Lower bounds from smaller clusters, for charges (+4, +3, −3, −3) of masses (2, 2, 1, 1) in a plane

Four point charges move in a continuous plane, with H = Σ pᵢ²/2mᵢ + Σᵢ<ⱼ qᵢqⱼ/rᵢⱼ and ħ = 1. Particles 1 to 4 have charges +4, +3, −3, −3 and masses 2, 2, 1, 1. E is the bottom of the spectrum, at zero total momentum, with identical particles symmetric in space. Labels such as 13 name groups of particles. Bound E by splitting H.

Bounds are rounded outwards (lower ones down, upper ones up). Gaps, and percentages of them, come from the printed numbers.

If H is split into pieces, E is at least the sum of their ground energies. An attraction −g/r with kinetic energy νk²/2, where the momentum k is conjugate to the separation, has the ground energy −2g²/ν. An isolated pair has ν = 1/mᵢ + 1/mⱼ:
attracting pairs | g | ν | energy alone
13, 14 | 12 | 1.5 | −192
23, 24 | 9 | 1.5 | −108

Drop the repulsions (12, 34) and divide each particle's kinetic energy equally among its attractions. Rounded down, the pairs get ν₁₃ = ν₁₄ = ν₂₃ = ν₂₄ = 0.75, so E ≥ −2[2 × 144/0.75 + 2 × 81/0.75] = −1200.0. Better, particle 1 gives 0.5 to 13 and 0.5 to 14; 2 gives 0.5 to 23 and 0.5 to 24; 3 gives 0.61 to 13 and 0.39 to 23; 4 gives 0.61 to 14 and 0.39 to 24. Then ν₁₃ = ν₁₄ = 0.86; ν₂₃ = ν₂₄ = 0.64, and E ≥ −2[2 × 144/0.86 + 2 × 81/0.64] ≥ −1176.1.

At zero total momentum p₁ can be eliminated, and any combination Σcₙpₙ with cⱼ − cᵢ = 1 (and c₁ = 0) is conjugate to the separation of i and j. A semidefinite program picks
k₁₃ = 0.44p₂ + p₃ + 0.27p₄, ν₁₃ = 1.173
k₁₄ = 0.44p₂ + 0.27p₃ + p₄, ν₁₄ = 1.173
k₂₃ = −0.53p₂ + 0.47p₃ − 0.15p₄, ν₂₃ = 0.955
k₂₄ = −0.53p₂ − 0.15p₃ + 0.47p₄, ν₂₄ = 0.955
To three decimals, Σνk² is 0.991p₂² + 1.491p₃² + 1.491p₄² + 0.987p₂·p₃ + 0.987p₂·p₄ + 0.998p₃·p₄, and twice the kinetic energy is p₂² + 1.5p₃² + 1.5p₄² + p₂·p₃ + p₂·p₄ + p₃·p₄. Unrounded, the latter minus the former is positive semidefinite. So E ≥ −2[2 × 144/1.173 + 2 × 81/0.955] ≥ −830.4.

A triple can also keep part of a repulsion. Each takes a positive part of the kinetic form, which fixes its three ν (rounded here, with their shares of the isolated values; the rest of each is spent in triples that lack that pair). Its energy is at least inf (hφ)/φ for its Hamiltonian h and any φ > 0 (Barta). Here log φ is a polynomial of 255 terms in compactified distances, and Bernstein expansions verify the infimum. With optimized shares:
134: potential −6.48/r₁₃ − 6.48/r₁₄ + 7.47/r₃₄, with ν₁₃ = 0.7224 (48%), ν₁₄ = 0.7224 (48%), ν₃₄ = 0.2897 (14%). Its pair 13 alone would have −116.3, and the triple is above −126.06.
234: potential −1.62/r₂₃ − 1.62/r₂₄ + 1.53/r₃₄, with ν₂₃ = 0.2419 (16%), ν₂₄ = 0.2419 (16%), ν₃₄ = 0.0421 (2.1%). Its pair 23 alone would have −21.70, and the triple is above −27.50.
123 (and likewise 124): potential −5.52/r₁₃ − 7.38/r₂₃ + 6/r₁₂, with ν₁₃ = 0.7411 (49%), ν₂₃ = 1.1059 (74%), ν₁₂ = 0.1687 (17%). Its pair 23 alone would have −98.50, and the triple is above −116.73.
So E ≥ −126.06 − 27.50 − 2 × 116.73 ≥ −387.1.

From above, 200 correlated Gaussians give E ≤ −334.0, in ball arithmetic. Relative to that energy:
pieces | E ≥ | gap | seconds
pairs, equal shares | −1200.0 | 259% | –
pairs, tuned shares | −1176.1 | 252% | –
pairs, mixed momenta | −830.4 | 149% | 0.03
triples | −387.1 | 16% | 200
Thus −387.1 ≤ E ≤ −334.0, from the row for triples. Triples close 89% of the gap that pairs leave.

The rest is uncertified. The triples' own trial energies add up to −381.6, so up to about 10% of their gap comes from bounding them, and the rest from the splitting. With the repulsions dropped, the best triples would give about −788. In the Gaussian state the repulsion is 138 (12) and 117 (34), or 51% of the pairs' gap of 496.4. Each triple's mean in that state exceeds its bound. The last column is the loss, relative to |E|, of the best splitting without that triple and its copies.
triple | mean | excess, over all copies | loss without it
134 | −106.60 | 19.46 | 18%
234 | −19.39 | 8.11 | under 0.5%
123 (×2) | −104.01 | 25.44 | 65%

The relaxations' optimal ⟨1/r⟩, beside the Gaussian state's:
pairs | coupling | pairs' optimum | triples' optimum | Gaussians
12 | +12 | dropped | 11 | 11.5
13, 14 | −12 | 40.9 | 25 | 24.6
23, 24 | −9 | 37.7 | 21 | 18.4
34 | +9 | dropped | 9.8 | 13.0